Limits on short-range order in an alloy on the close-packed bilayer

The infinite close-packed bilayer consists of the integer points (x, y, z) with z = 0 or 1 and x − y ≡ z mod 3, with metric R² = x² + xy + y² + 2z². A fraction θ of the sites hold solute atoms (n = 1), and the rest host atoms (n = 0). Each symmetry class of pairs has a mean P = ⟨nᵢnⱼ⟩ and a Warren–Cowley parameter α = (P − θ²)/(θ − θ²).

class | R² | example | pairs per site
1 | 3 | (0,0,0) to (1,1,0), Δz = 0 | 3
1′ | 3 | (0,0,0) to (1,0,1), Δz = ±1 | 3/2
3 | 9 | (0,0,0) to (3,0,0), Δz = 0 | 3

Bound α₃ from both sides, over all arrangements with (θ, α₁, α₁′) = (1/4, 0.75, 0.15), (1/2, −0.15, 0.05), (1/6, 0.4, −0.15), (1/2, −0.25, −0.3) or (1/4, −0.3, −0.3).

An inequality that holds in every state of a small cluster can be averaged over all the cluster's symmetry images. That makes it a linear constraint on the moments (θ, P₁, P₁′, P₃) in any configuration, periodic or not. Below, a, b, c, … are the values on a cluster's sites, in order, and brackets give the classes of their pairs. Coexisting domains of periodic structures attain any weighted mean of their moments.

For (1/4, 0.75, 0.15), P = (1 + 3α)/16.
Trivially P₁ ≥ 0, so α₁ ≥ −1/3. Let I be solute atoms only where y + 2z ≡ 0 mod 4 (8-site cell), with moments (1/4, 0, 0, 1/12). Pure I attains it.
On the pair a (0,0,0), b (1,1,0) [in class 1], L₁ = ⟨a(1−b)⟩ = θ − P₁ ≥ 0.
P₁ = θ − L₁ ≤ 1/4, so α₁ ≤ 1. Let II be the pure host, with moments (0, 0, 0, 0). Let III be the pure solute, with moments (1, 1, 1, 1). The mixture (3/4) II + (1/4) III attains it.

Now fix α₁ = 0.75, so that P₁ = 13/64.
Trivially P₁′ ≥ 0, so α₁′ ≥ −1/3. Let IV be solute atoms only at (2,−1,0), (0,0,0), (3,0,0), (4,1,0), (2,2,0), (1,4,0), (7,0,1), (−4,1,1), (8,1,1), (0,2,1), (1,6,1), (0,8,1), with periods (3,3,0), (−6,9,0) (30-site cell), with moments (2/5, 2/9, 0, 1/9). Let V be solute atoms only where z ≡ 1 mod 2 (2-site cell), with moments (1/2, 1/2, 0, 1/2). The mixture (229/512) II + (135/512) IV + (37/128) V attains it.
On the equilateral triangle a (0,0,0), b (1,1,0), c (1,0,1) [ab in class 1; ac, bc in 1′], the integer N = a+b−c has ⟨N⟩ = θ and ⟨N²⟩ = 3θ + 2P₁ − 4P₁′, so N(N−1) ≥ 0 gives L₂ = θ + P₁ − 2P₁′ ≥ 0.
P₁′ = (θ + P₁ − L₂)/2 ≤ 29/128, so α₁′ ≤ 7/8. Let VI be solute atoms only where x + y + z ≡ 0 mod 2 (4-site cell), with moments (1/2, 1/6, 1/3, 1/6). The mixture (87/128) II + (9/64) VI + (23/128) III attains it.

Now fix α₁′ = 0.15, so that P₁ = 13/64 and P₁′ = 29/320.
On (0,0,0), (3,0,0), (1,1,0) [ac, bc in 1; ab in 3], (a+b−c)(a+b−c−1) ≥ 0 gives L₃ = θ − 2P₁ + P₃ ≥ 0.
P₃ = 2P₁ + L₃ − θ ≥ 5/32, so α₃ ≥ 1/2. Let VII be solute atoms only where x − y − 2z ≡ 0, 2 mod 5 (10-site cell), with moments (2/5, 4/15, 0, 2/15). The mixture (333/640) II + (45/128) VII + (3/80) V + (29/320) III attains it.
On (0,0,0), (3,0,0) [in class 3], L₄ = ⟨a(1−b)⟩ = θ − P₃ ≥ 0.
P₃ = θ − L₄ ≤ 1/4, so α₃ ≤ 1. Let VIII be host atoms only where x ≡ 0 mod 3 (6-site cell), with moments (2/3, 1/3, 4/9, 2/3). The mixture (23/40) II + (41/160) V + (9/64) VIII + (9/320) III attains it. These bounds on α₃ span 38% of a lone pair's range, −1/3 to 1. They rule out α₃ = 0.

For (1/2, −0.15, 0.05), P = (1 + α)/4, so P₁ = 17/80 and P₁′ = 21/80.
On (0,0,0), (3,0,0), (0,3,0) [all pairs in class 3], (a+b+c−1)(a+b+c−2) ≥ 0 gives L₅ = 1 − 3θ + 3P₃ ≥ 0.
P₃ = (3θ + L₅ − 1)/3 ≥ 1/6, so α₃ ≥ −1/3. Let IX be solute atoms only where x + 2y ≡ 0, 4 mod 9 (6-site cell), with moments (1/3, 1/9, 0, 0). Let X be solute atoms only where x + y ≡ 0 mod 2 (4-site cell), with moments (1/2, 1/6, 1/6, 1/6). Let XI be host atoms only where x − y ≡ 0, 4 mod 9 (6-site cell), with moments (2/3, 4/9, 1/3, 1/3). The mixture (33/160) IX + (1/80) X + (23/40) VI + (33/160) XI attains it.
P₃ = θ − L₄ ≤ 1/2, so α₃ ≤ 1. Let XII be solute atoms only where x ≡ 0 mod 3 (6-site cell), with moments (1/3, 0, 1/9, 1/3). The mixture (11/240) II + (29/80) XII + (11/120) V + (1/2) VIII attains it. These bounds on α₃ span 67% of a lone pair's range, −1 to 1.

For (1/6, 0.4, −0.15), P = (1 + 5α)/36, so P₁ = 1/12 and P₁′ = 1/144.
On the centred triangle a (0,0,0), b (3,0,0), c (1,1,0), d (0,3,0) [ac, bc, cd in 1; ab, ad, bd in 3], N = a+b−c+d has ⟨N⟩ = 2θ and ⟨N²⟩ = 4θ − 6P₁ + 6P₃, so N(N−1) ≥ 0 gives L₆ = θ − 3P₁ + 3P₃ ≥ 0.
P₃ = (3P₁ + L₆ − θ)/3 ≥ 1/36, so α₃ ≥ 0. Let XIII be solute atoms only where x − y + 2z ≡ 0, 1 mod 4 (8-site cell), with moments (1/2, 1/3, 1/3, 1/6). The mixture (35/64) II + (1/4) IX + (35/192) VII + (1/48) XIII attains it.
P₃ = θ − L₄ ≤ 1/6, so α₃ ≤ 1. Let XIV be solute atoms only where 3x + z ≡ 0 mod 9 (6-site cell), with moments (1/6, 0, 0, 1/6). The mixture (19/48) II + (3/8) XIV + (1/16) XII + (1/6) V attains it. These bounds on α₃ span 83% of a lone pair's range, −1/5 to 1.

For (1/2, −0.25, −0.3), P = (1 + α)/4, so P₁ = 3/16 and P₁′ = 7/40.
P₃ = (3θ + L₅ − 1)/3 ≥ 1/6, so α₃ ≥ −1/3. The mixture (9/160) IX + (67/80) X + (1/20) XIII + (9/160) XI attains it.
On (0,0,0), (3,0,0), (1,0,1) [ac in 1′; bc in a further class 2, with R² = 6; ab in 3], (a−b+c)(a−b+c−1) ≥ 0 gives θ + P₁′ − P₃ − P₂ ≥ 0. On a (0,0,0), b (1,1,0), c (−1,2,0), d (1,0,1), e (0,2,1) [ab, ac, bc, de in 1; ad, bd, be, ce in 1′; ae, cd in 2], N = a+b+c+d+e has ⟨N⟩ = 5θ and ⟨N²⟩ = 5θ + 8P₁ + 8P₁′ + 4P₂, so (N−2)(N−3) ≥ 0 gives 3 − 10θ + 4P₁ + 4P₁′ + 2P₂ ≥ 0. Adding these two with weights 2 and 1 cancels P₂ and leaves L₇ = 3 − 8θ + 4P₁ + 6P₁′ − 2P₃ ≥ 0.
P₃ = (3 − 8θ + 4P₁ + 6P₁′ − L₇)/2 ≤ 2/5, so α₃ ≤ 3/5. Let XV be solute atoms only where y + 2z ≡ 0, 1 mod 4 (8-site cell), with moments (1/2, 1/6, 1/6, 1/3). Let XVI be solute atoms only where 3x + z ≡ 0, 1, 3 mod 9 (6-site cell), with moments (1/2, 1/6, 2/9, 1/2). The mixture (3/5) XV + (27/80) XVI + (1/16) V attains it. These bounds on α₃ span 47% of a lone pair's range, −1 to 1.

For (1/4, −0.3, −0.3), P = (1 + 3α)/16, so P₁ = 1/160 and P₁′ = 1/160.
Trivially P₃ ≥ 0, so α₃ ≥ −1/3. Let XVII be solute atoms only at (0,0,0), (0,2,1), with periods (2,2,0), (−2,4,0) (8-site cell), with moments (1/4, 0, 0, 0). Let XVIII be solute atoms only where x − y ≡ 0, 7 mod 9 (6-site cell), with moments (1/3, 1/9, 1/9, 0). The mixture (3/160) II + (37/40) XVII + (9/160) XVIII attains it.
On a (0,0,0), b (1,1,0), c (−1,2,0), d (0,3,0), e (1,0,1), f (−1,1,1), g (0,2,1), add these lines, whose means follow the arrows:
  2a − (b + c + e + f + g) → −3θ
  ab + ac + bc + ef + eg + fg → 6P₁
  3dg + ae + af + be + bg + cf + cg → 9P₁′
  −3ad → −3P₃
  bf + ce − 2ag → 0, in class 2
Over 2⁷ states the least sum is −1, so L₈ = 1 − 3θ + 6P₁ + 9P₁′ − 3P₃ ≥ 0.
P₃ = (1 − 3θ + 6P₁ + 9P₁′ − L₈)/3 ≤ 11/96, so α₃ ≤ 5/18. Let XIX be solute atoms only where 3x + z ≡ 1, 4 mod 9 (6-site cell), with moments (1/3, 1/6, 0, 1/3). The mixture (3/32) XIV + (13/16) I + (9/160) XII + (3/80) XIX attains it. These bounds on α₃ span 46% of a lone pair's range, −1/3 to 1.

The searches whose results were kept took 0.2 s, with candidate clusters and inequalities already listed.